Ground-state bootstrap of coupled anharmonic modes

On the whole of ℝ², with ħ = 1, H = ½(p_x² + p_y²) + V and
  V = 0.5x² + 0.1x⁴ + y² + y⁴ − 0.1x²y² + 2xy + 0.1y³.
Bound the ground energy E₀ on both sides.

Bounds, including derived ones, are rounded outwards (lower ones down, upper ones up). Widths and growth factors come from the printed numbers, and keep two significant digits.

The partial derivatives of V are
  V_x = 0.4x³ − 0.2xy² + x + 2y
  V_y = −0.2x²y + 4y³ + 0.3y² + 2x + 2y
Stationarity, ⟨[H, O]⟩ = 0, gives
  O = xp_x: ⟨p_x²⟩ = 0.4⟨x⁴⟩ − 0.2⟨x²y²⟩ + ⟨x²⟩ + 2⟨xy⟩
  O = yp_y: ⟨p_y²⟩ = −0.2⟨x²y²⟩ + 4⟨y⁴⟩ + 0.3⟨y³⟩ + 2⟨xy⟩ + 2⟨y²⟩
  O = p_x: 0.4⟨x³⟩ − 0.2⟨xy²⟩ + ⟨x⟩ + 2⟨y⟩ = 0
  O = p_y: −0.2⟨x²y⟩ + 4⟨y³⟩ + 0.3⟨y²⟩ + 2⟨x⟩ + 2⟨y⟩ = 0
So E₀ = ⟨ε⟩, with ε = 0.3x⁴ − 0.3x²y² + 3y⁴ + 0.25y³ + x² + 4xy + 2y².

Every state has ⟨O†O⟩ ≥ 0, and the ground state also has ⟨O†[H, O]⟩ ≥ 0, as O cannot lower its energy. For O = ∂_x + W, with a polynomial W, these are ⟨P⟩ ≥ 0 and ⟨N⟩ ≥ 0, where
  P = xV_x + W² − W_x, N = ½V_xx − 2WV_x + 0.5|∇W|², and likewise in the other variables.

From below:
  O = ∂_x + 0.8x + 0.8y: P₁ = 0.4x⁴ − 0.2x²y² + 1.64x² + 3.28xy + 0.64y² − 0.8
  O = ∂_y + 0.8x + 1.7y: P₂ = −0.2x²y² + 4y⁴ + 0.3y³ + 0.64x² + 4.72xy + 4.89y² − 1.7
  ε − 0.5P₁ − 0.5P₂ = 0.1x⁴ − 0.1x²y² + y⁴ + 0.1y³ − 0.14x² − 0.765y² + 1.25
This equals 0.98 + vᵀGv, where the positive pivots of G's Gaussian elimination show that it is a sum of squares:
  v = (y², x², y, 1), G = [1, −0.05, 0.05, −0.4; −0.05, 0.1, 0, −0.07; 0.05, 0, 0.035, 0; −0.4, −0.07, 0, 0.27], pivots ≈ 1.0, 0.098, 0.032, 0.012
Hence E₀ ≥ 0.98.

From above:
  O = ∂_x + 1.63x + 0.273y: N₃ = −1.304x⁴ − 0.2184x³y + 0.652x²y² + 0.1092xy³ − 2.66x² − 7.066xy − 1.192y² + 1.8657145
  O = ∂_y + 0.273x + 3.13y: N₄ = 0.1092x³y + 1.252x²y² − 2.184xy³ − 25.04y⁴ − 0.1638xy² − 1.878y³ − 1.192x² − 13.612xy − 6.52y² + 0.3y + 5.9357145
  −ε − 0.29N₃ − 0.16N₄ − 0.01V_x + 0.01V_y = 0.07816x⁴ + 0.045864x³y − 0.0894x²y² + 0.317772xy³ + 1.0064y⁴ − 0.004x³ − 0.002x²y + 0.028208xy² + 0.09048y³ − 0.03788x² + 0.22706xy − 0.60812y² + 0.01x − 0.048y − 1.490771525
This equals −2 + vᵀGv:
  v = (y², xy, x², y, x, 1), G = [1.0064, 0.158886, −0.1, 0.04524, 0.006, −0.42; 0.158886, 0.1106, 0.022932, 0.008104, 0.002, −0.024; −0.1, 0.022932, 0.07816, −0.003, −0.002, −0.062; 0.04524, 0.008104, −0.003, 0.23188, 0.13753, −0.024; 0.006, 0.002, −0.002, 0.13753, 0.08612, 0.005; −0.42, −0.024, −0.062, −0.024, 0.005, 0.509228475], pivots ≈ 1.0, 0.086, 0.051, 0.23, 0.0040, 0.011
Hence E₀ ≤ 2.

Give weight 1 to x and y and weight 2 to each momentum. Both conditions, for all O up to a total weight, and stationarity, for products of two such O, form a semidefinite program in the moments. Its least and greatest ⟨H⟩ bound E₀, and its duals are checked exactly. The width between the bounds is relative to the zero-point energy, E₀ − min V ≈ 1.50.

constraints | free moments | lower | upper | width | seconds
⟨V⟩ with position moments only | 14 | −0.1721 | none | — | 0.009
weight 2, without ⟨O†[H, O]⟩ ≥ 0 | 11 | 1.02 | none | — | 0.01
weight 2 (8 operators) | 17 | 1.02 | 1.74 | 0.48 | 0.02
weight 3 (16 operators) | 35 | 1.3266 | 1.361 | 0.023 | 0.07
weight 4 (30 operators) | 52 | 1.329301 | 1.32962 | 2.1×10⁻⁴ | 0.3
weight 5 (50 operators) | 85 | 1.32931788 | 1.32931849 | 4.1×10⁻⁷ | 2
weight 6 (80 operators) | 115 | 1.32931791 | 1.32931792 | 6.7×10⁻⁹ | 9

Trial states give E₀ ≤ 1.48 (Hartree product) and E₀ ≤ 1.32931792 (44 oscillator states a variable). The bootstrap's upper bound passes the first at weight 3.

With constraints left out at weight 4, each bound's distance from the opposite end of the best interval, [1.32931791, 1.32931792], grows by the factor in brackets:

restriction | lower | upper
momenta appear in no product | 1.3232 (×360) | 1.53 (×660)
no product of two momenta | 1.32920 (×7.0) | 1.32992 (×2.0)
no O above weight 2 mixes variables | 1.32886 (×27) | 1.3381 (×29)
⟨O†O⟩ only without momenta | 1.21 (×7100) | 1.344 (×49)
⟨O†O⟩ only to weight 3 | 1.3281 (×72) | 1.3379 (×28)

The same constraints bound other means. The further columns are uncertified.

mean of | certified at weight 4 | a loose optimum at weight 2, without ⟨O†[H, O]⟩ ≥ 0 | Hartree product state
x | [0.0450, 0.0465] | 0.028 | 0.054
y | [−0.03510, −0.03420] | −0.027 | −0.038
x² | [0.57511, 0.57606] | 0.99 | 0.42
y² | [0.28999, 0.29039] | 0.47 | 0.24
xy | [−0.17716, −0.17656] | −0.43 | −0.0020
x⁴ | [0.9049, 0.9064] | 0.98 | 0.51
p_x² | [0.54194, 0.54218] | 0.42 | 0.60

The covariance of x and y is in [−0.17563, −0.17492], so they are anticorrelated. The variance of x is at least 0.572, so the dipole sum rule makes its polarizability at least 4 × 0.572² ≥ 1.308. The harmonic approximation min V + ½Σω, with min V ≈ −0.172 and ω ≈ 0.99, 2.63, gives 1.638, which is provably too high.